An exotic atom with one τ⁻, one K⁻ and two μ⁻ around a charge 8

One τ⁻, one K⁻ and two μ⁻, with masses rounded to 17, 14/3 and 1, move in the continuum around a fixed point charge, with Coulomb forces alone: H = Σ (pᵢ²/(2mᵢ) − 8/rᵢ) + Σ 1/rᵢⱼ. The μ⁻ are spin-½ fermions. Bound the lowest energy E.

Final and intermediate bounds are rounded outwards (lower ones down, upper ones up). Gaps come from the printed bounds.

1. No repulsion. The 1s orbitals have exponents 136, 112/3 and 8 and energies −544, −448/3 and −32, so E ≥ −544 − 448/3 − 2·32 = −2272/3 ≥ −757.34.

2. Pair projections. By Cauchy–Schwarz, 1/rᵢⱼ is at least 1/⟨rᵢⱼ⟩ times the projector on both being in 1s. For 1s exponents a and b, ⟨r⟩ = 3/(2a) + 3/(2b) − (3a² + 7ab + 3b²)/(2(a + b)³). With lengths in units of 1/8:
τ⁻K⁻: ⟨r⟩ = 3/34 + 3/(28/3) − (3·17² + 7·17·(14/3) + 3·(14/3)²)/(2·(65/3)³) ≤ 0.3366, and 8/0.3366 ≥ 23.767
τ⁻μ⁻: ⟨r⟩ = 3/34 + 3/2 − (3·17² + 7·17 + 3·1²)/(2·18³) ≤ 1.504, and 8/1.504 ≥ 5.319
K⁻μ⁻: ⟨r⟩ = 3/(28/3) + 3/2 − (3·(14/3)² + 7·(14/3) + 3·1²)/(2·(17/3)³) ≤ 1.544, and 8/1.544 ≥ 5.181
μ⁻μ⁻: ⟨r⟩ = 35/16 ≤ 2.188, and 8/2.188 ≥ 3.656
Leaving 1s costs at least 408 for τ⁻, 112 for K⁻ and 24 for μ⁻. The projectors commute, so it's enough to list the extra energy by how many of each species stay in 1s:
(1, 1, 2): 23.767 + 2·5.319 + 2·5.181 + 3.656 = 48.423
(1, 1, 1): 24 + 23.767 + 5.319 + 5.181 = 58.267
(1, 1, 0): 2·24 + 23.767 = 71.767
(1, 0, 2): 112 + 2·5.319 + 3.656 = 126.294
(0, 1, 2): 408 + 2·5.181 + 3.656 = 422.018
In all other cases the excitations alone cost more than the first row. The least is at (1, 1, 2), so E ≥ −2272/3 + 48.423 ≥ −708.92.

3. A trial state. The orbital e^(−ar) has ⟨p²⟩ = a² and ⟨1/r⟩ = a, and repels e^(−br) by ab(a² + 3ab + b²)/(a + b)³. Use e^(−136r) for τ⁻, e^(−33r) for K⁻ and e^(−6r) for μ⁻, with opposite spins for the two μ⁻.
τ⁻: 136²/34 − 8·136 = −544
K⁻: 33²/(28/3) − 8·33 ≤ −147.32
μ⁻: 6²/2 − 8·6 = −30
τ⁻K⁻: ⟨1/r⟩ = 136·33·(136² + 3·136·33 + 33²)/169³ ≤ 30.730
τ⁻μ⁻: ⟨1/r⟩ = 136·6·(136² + 3·136·6 + 6²)/142³ ≤ 5.980
K⁻μ⁻: ⟨1/r⟩ = 33·6·(33² + 3·33·6 + 6²)/39³ ≤ 5.738
μ⁻μ⁻: ⟨1/r⟩ = 5·6/8 = 3.75
E ≤ −544 − 147.32 − 2·30 + 30.730 + 2·5.980 + 2·5.738 + 3.75 ≤ −693.40.

Result: −708.92 ≤ E ≤ −693.40. The gap is 24.3% of the trial energy's rise above step 1, 63.94. The trial orbitals correspond to charges of about 8.00 for τ⁻, 7.07 for K⁻ and 6.00 for μ⁻.

Second case. One τ⁻, one K⁻ and two μ⁻, with masses rounded to 17, 14/3 and 1, move in the continuum around a fixed point charge, with Coulomb forces alone: H = Σ (pᵢ²/(2mᵢ) − 10/rᵢ) + Σ 1/rᵢⱼ.

1. No repulsion. The 1s orbitals have exponents 170, 140/3 and 10 and energies −850, −700/3 and −50, so E ≥ −850 − 700/3 − 2·50 = −3550/3 ≥ −1183.4.

2. Pair projections. With lengths in units of 1/10:
τ⁻K⁻: ⟨r⟩ = 3/34 + 3/(28/3) − (3·17² + 7·17·(14/3) + 3·(14/3)²)/(2·(65/3)³) ≤ 0.3366, and 10/0.3366 ≥ 29.70
τ⁻μ⁻: ⟨r⟩ = 3/34 + 3/2 − (3·17² + 7·17 + 3·1²)/(2·18³) ≤ 1.504, and 10/1.504 ≥ 6.64
K⁻μ⁻: ⟨r⟩ = 3/(28/3) + 3/2 − (3·(14/3)² + 7·(14/3) + 3·1²)/(2·(17/3)³) ≤ 1.544, and 10/1.544 ≥ 6.47
μ⁻μ⁻: ⟨r⟩ = 35/16 ≤ 2.188, and 10/2.188 ≥ 4.57
Leaving 1s costs at least 637.5 for τ⁻, 175 for K⁻ and 37.5 for μ⁻.
(1, 1, 2): 29.70 + 2·6.64 + 2·6.47 + 4.57 = 60.49
(1, 1, 1): 37.5 + 29.70 + 6.64 + 6.47 = 80.31
(1, 0, 2): 175 + 2·6.64 + 4.57 = 192.85
(0, 1, 2): 637.5 + 2·6.47 + 4.57 = 655.01
In all other cases the excitations alone cost more than the first row. The least is at (1, 1, 2), so E ≥ −3550/3 + 60.49 ≥ −1122.9.

3. A trial state. Use e^(−170r) for τ⁻, e^(−43r) for K⁻ and e^(−8r) for μ⁻, with opposite spins for the two μ⁻.
τ⁻: 170²/34 − 10·170 = −850
K⁻: 43²/(28/3) − 10·43 ≤ −231.8
μ⁻: 8²/2 − 10·8 = −48
τ⁻K⁻: ⟨1/r⟩ = 170·43·(170² + 3·170·43 + 43²)/213³ ≤ 39.85
τ⁻μ⁻: ⟨1/r⟩ = 170·8·(170² + 3·170·8 + 8²)/178³ ≤ 7.97
K⁻μ⁻: ⟨1/r⟩ = 43·8·(43² + 3·43·8 + 8²)/51³ ≤ 7.64
μ⁻μ⁻: ⟨1/r⟩ = 5·8/8 = 5
E ≤ −850 − 231.8 − 2·48 + 39.85 + 2·7.97 + 2·7.64 + 5 ≤ −1101.7.

Result: −1122.9 ≤ E ≤ −1101.7. The gap is 25.9% of the trial energy's rise above step 1, 81.7. The trial orbitals correspond to charges of about 10.0 for τ⁻, 9.21 for K⁻ and 8.00 for μ⁻.

Third case. One τ⁻, one K⁻ and two μ⁻, with masses rounded to 17, 14/3 and 1, move in the continuum around a fixed point charge, with Coulomb forces alone: H = Σ (pᵢ²/(2mᵢ) − 12/rᵢ) + Σ 1/rᵢⱼ.

1. No repulsion. The 1s orbitals have exponents 204, 56 and 12 and energies −1224, −336 and −72, so E ≥ −1224 − 336 − 2·72 = −1704.

2. Pair projections. With lengths in units of 1/12:
τ⁻K⁻: ⟨r⟩ = 3/34 + 3/(28/3) − (3·17² + 7·17·(14/3) + 3·(14/3)²)/(2·(65/3)³) ≤ 0.3366, and 12/0.3366 ≥ 35.65
τ⁻μ⁻: ⟨r⟩ = 3/34 + 3/2 − (3·17² + 7·17 + 3·1²)/(2·18³) ≤ 1.504, and 12/1.504 ≥ 7.97
K⁻μ⁻: ⟨r⟩ = 3/(28/3) + 3/2 − (3·(14/3)² + 7·(14/3) + 3·1²)/(2·(17/3)³) ≤ 1.544, and 12/1.544 ≥ 7.77
μ⁻μ⁻: ⟨r⟩ = 35/16 ≤ 2.188, and 12/2.188 ≥ 5.48
Leaving 1s costs at least 918 for τ⁻, 252 for K⁻ and 54 for μ⁻.
(1, 1, 2): 35.65 + 2·7.97 + 2·7.77 + 5.48 = 72.61
(1, 1, 1): 54 + 35.65 + 7.97 + 7.77 = 105.39
(1, 0, 2): 252 + 2·7.97 + 5.48 = 273.42
(0, 1, 2): 918 + 2·7.77 + 5.48 = 939.02
In all other cases the excitations alone cost more than the first row. The least is at (1, 1, 2), so E ≥ −1704 + 72.61 ≥ −1631.4.

3. A trial state. Use e^(−203r) for τ⁻, e^(−52r) for K⁻ and e^(−10r) for μ⁻, with opposite spins for the two μ⁻.
τ⁻: 203²/34 − 12·203 ≤ −1223.9
K⁻: 52²/(28/3) − 12·52 ≤ −334.2
μ⁻: 10²/2 − 12·10 = −70
τ⁻K⁻: ⟨1/r⟩ = 203·52·(203² + 3·203·52 + 52²)/255³ ≤ 48.12
τ⁻μ⁻: ⟨1/r⟩ = 203·10·(203² + 3·203·10 + 10²)/213³ ≤ 9.96
K⁻μ⁻: ⟨1/r⟩ = 52·10·(52² + 3·52·10 + 10²)/62³ ≤ 9.53
μ⁻μ⁻: ⟨1/r⟩ = 5·10/8 = 6.25
E ≤ −1223.9 − 334.2 − 2·70 + 48.12 + 2·9.96 + 2·9.53 + 6.25 = −6419/4 ≤ −1604.7.

Result: −1631.4 ≤ E ≤ −1604.7. The gap is 26.9% of the trial energy's rise above step 1, 99.3. The trial orbitals correspond to charges of about 11.9 for τ⁻, 11.1 for K⁻ and 10.0 for μ⁻.